How much do the electrons of Ce⁷⁺ repel?

Ce⁷⁺ (antimony-like cerium) has 51 electrons and a fixed nucleus, with H = Σᵢ(−½∇ᵢ² − 58/rᵢ) + W (continuum, nonrelativistic, atomic units), where W sums 1/rᵢⱼ over 1275 pairs. Bound ⟨W⟩ and ⟨Σ1/rᵢ⟩ in an exact ground state, of energy E.

Bounds are rounded outwards (lower ones down, upper ones up). The gap and percentages come from the printed numbers.

The Hartree–Fock determinant [Kr] 4d¹⁰ 5s² 5p³ ⁴S° gives E ≤ −8555. So for any number t, a lower bound L on H + tW gives, in the ground state, t⟨W⟩ ≥ L − E ≥ L + 8555. Smearing the 51 electrons to Gaussians of width s lowers their repulsion, and their difference from a screening charge (charges q shaped like exp(−r²/a²)) has a positive Coulomb energy. Dropping that square gives Onsager's inequality W ≥ Σᵢu(rᵢ) − D, with u(r) = maxₛ[Σq erf(r/√(a² + s²))/r − 1/(√(2π)s)] and D = ΣΣqq′/√(π(a² + a′²)). That leaves independent electrons, whose lowest levels we add up. At t = 0, (q, a) = (1.9, 0.027), (6.8, 0.08), (17.8, 0.22), (23.6, 0.67) gives D ≤ 3134.38 (the unrounded sum of self-energies near 53.3, 231, 575, 332 and cross terms near 173, 172, 75.5, 583, 268, 672). At a few radii, with one term for each Gaussian and the smeared electron's self-energy last, adding the terms as rounded:

r | best s | u(r) | screened charge 58 − ru
0.02 | 0.019 | 58 + 92 + 91 + 40 − 21 = 260 | 52.8
0.05 | 0.028 | 35.4 + 81.0 + 89.1 + 39.6 − 14.2 = 230.9 | 46.5
0.1 | 0.043 | 18.9 + 59.9 + 84.0 + 39.4 − 9.3 = 192.9 | 38.7
0.2 | 0.072 | 9.5 + 33.7 + 69.3 + 38.4 − 5.5 = 145.4 | 28.9
0.5 | 0.17 | 3.80 + 13.60 + 35.21 + 32.74 − 2.35 = 83.00 | 16.5
1 | 0.33 | 1.90 + 6.80 + 17.79 + 22.22 − 1.21 = 47.50 | 10.5
2 | 0.81 | 0.95 + 3.40 + 8.89 + 11.72 − 0.49 = 24.47 | 9.1

Lower bounds on the filled levels of −½∇² − 58/r + u are 1s² −1429.38, 2s² −228.51, 2p⁶ −217.51, 3s² −52.97, 3p⁶ −48.02, 3d¹⁰ −38.59, 4s² −13.86, 4p⁶ −11.95, 4d¹⁰ −8.52, 5s² −4.98, 4f³ −4.37, so E ≥ −5608.49 − 3134.38 ≥ −8743. That gap, 188 or 2.2% of the upper bound's size, gets divided by t, so t can't be small, while a large t distorts the atom.

The ground state's kinetic energy is |E| (virial theorem), so rescaling it gives the sharper 2|E| − t⟨W⟩ ≤ 2√(|E||L|). As |E| − √(|E||L|) grows with |E| here, 8555 may stand for |E|. The table shows both versions.

t | L | ⟨W⟩, plain | ⟨W⟩, rescaled
−1 | −12510 | ≤ 3955 | ≤ 3581
−0.95 | −12286 | ≤ 3928 | ≤ 3573
−0.7 | −11216 | ≤ 3802 | ≤ 3545
−0.5 | −10428 | ≤ 3746 | ≤ 3561
−0.3 | −9703 | ≤ 3827 | ≤ 3707
−0.2 | −9365 | ≤ 4050 | ≤ 3959
−0.1 | −9044 | ≤ 4890 | ≤ 4823
0.1 | −8466 | ≥ 890 | ≥ 892
0.2 | −8207 | ≥ 1740 | ≥ 1758
0.3 | −7970 | ≥ 1950 | ≥ 1984
0.5 | −7567 | ≥ 1976 | ≥ 2036
0.7 | −7233 | ≥ 1888 | ≥ 1967
1 | −6844 | ≥ 1711 | ≥ 1806

At t = −0.7, with u and D multiplied by 0.3, (q, a) = (1.7, 0.025), (6.4, 0.071), (15.6, 0.17), (27.2, 0.37) gives 0.3D ≤ 1329.53 (the unrounded sum of self-energies near 13.8, 69.0, 171, 239 and cross terms near 48.9, 52.2, 42.2, 183, 156, 353) and, per electron, the lower bounds 1s² −1589.92, 2s² −349.39, 2p⁶ −345.34, 3s² −136.61, 3p⁶ −134.45, 3d¹⁰ −130.38, 4s² −70.48, 4p⁶ −69.33, 4d¹⁰ −67.22, 4f⁵ −64.47, so H + tW ≥ −9885.87 − 1329.53 ≥ −11216. Hence ⟨W⟩ ≤ 2(8555 − √(8555 × 11216))/(−0.7) ≤ 3545.

At t = 0.5, with u and D multiplied by 1.5, (q, a) = (2.2, 0.029), (7.7, 0.093), (18.8, 0.29), (11, 1.2) gives 1.5D ≤ 3046.85 (the unrounded sum of self-energies near 99.9, 382, 729, 60.3 and cross terms near 294, 240, 34.1, 805, 119, 284) and, per electron, the lower bounds 1s² −1365.35, 2s² −187.30, 2p⁶ −172.81, 3s² −30.68, 3p⁶ −25.03, 3d¹⁰ −14.37, 4s² −3.94, 4p⁶ −2.34, 15 at the edge of the continuum −0.01, so H + tW ≥ −4519.47 − 3046.85 ≥ −7567. Hence ⟨W⟩ ≥ 2(8555 − √(8555 × 7567))/0.5 ≥ 2036.

So 2036 ≤ ⟨W⟩ ≤ 3545, around the determinant's 2970. The width is 51% of that value and 8.0 times the energy gap, and rescaling removed 15% of the plain interval. The virial theorem also gives 58⟨Σ1/rᵢ⟩ = ⟨W⟩ + 2|E|, so ⟨Σ1/rᵢ⟩ is between (2036 + 17110)/58 ≥ 330 and (3545 + 17486)/58 ≤ 363. The determinant has 2 × 57.5 + 2 × 13.3 + 6 × 13.3 + 2 × 4.9 + 6 × 4.9 + 10 × 4.7 + 2 × 2.1 + 6 × 2.0 + 10 × 1.8 + 2 × 0.9 + 3 × 0.8 ≈ 346, subshell by subshell. The ratio of repulsion to nuclear attraction, ⟨W⟩/(⟨W⟩ + 2|E|), lies between 0.104 and 0.172.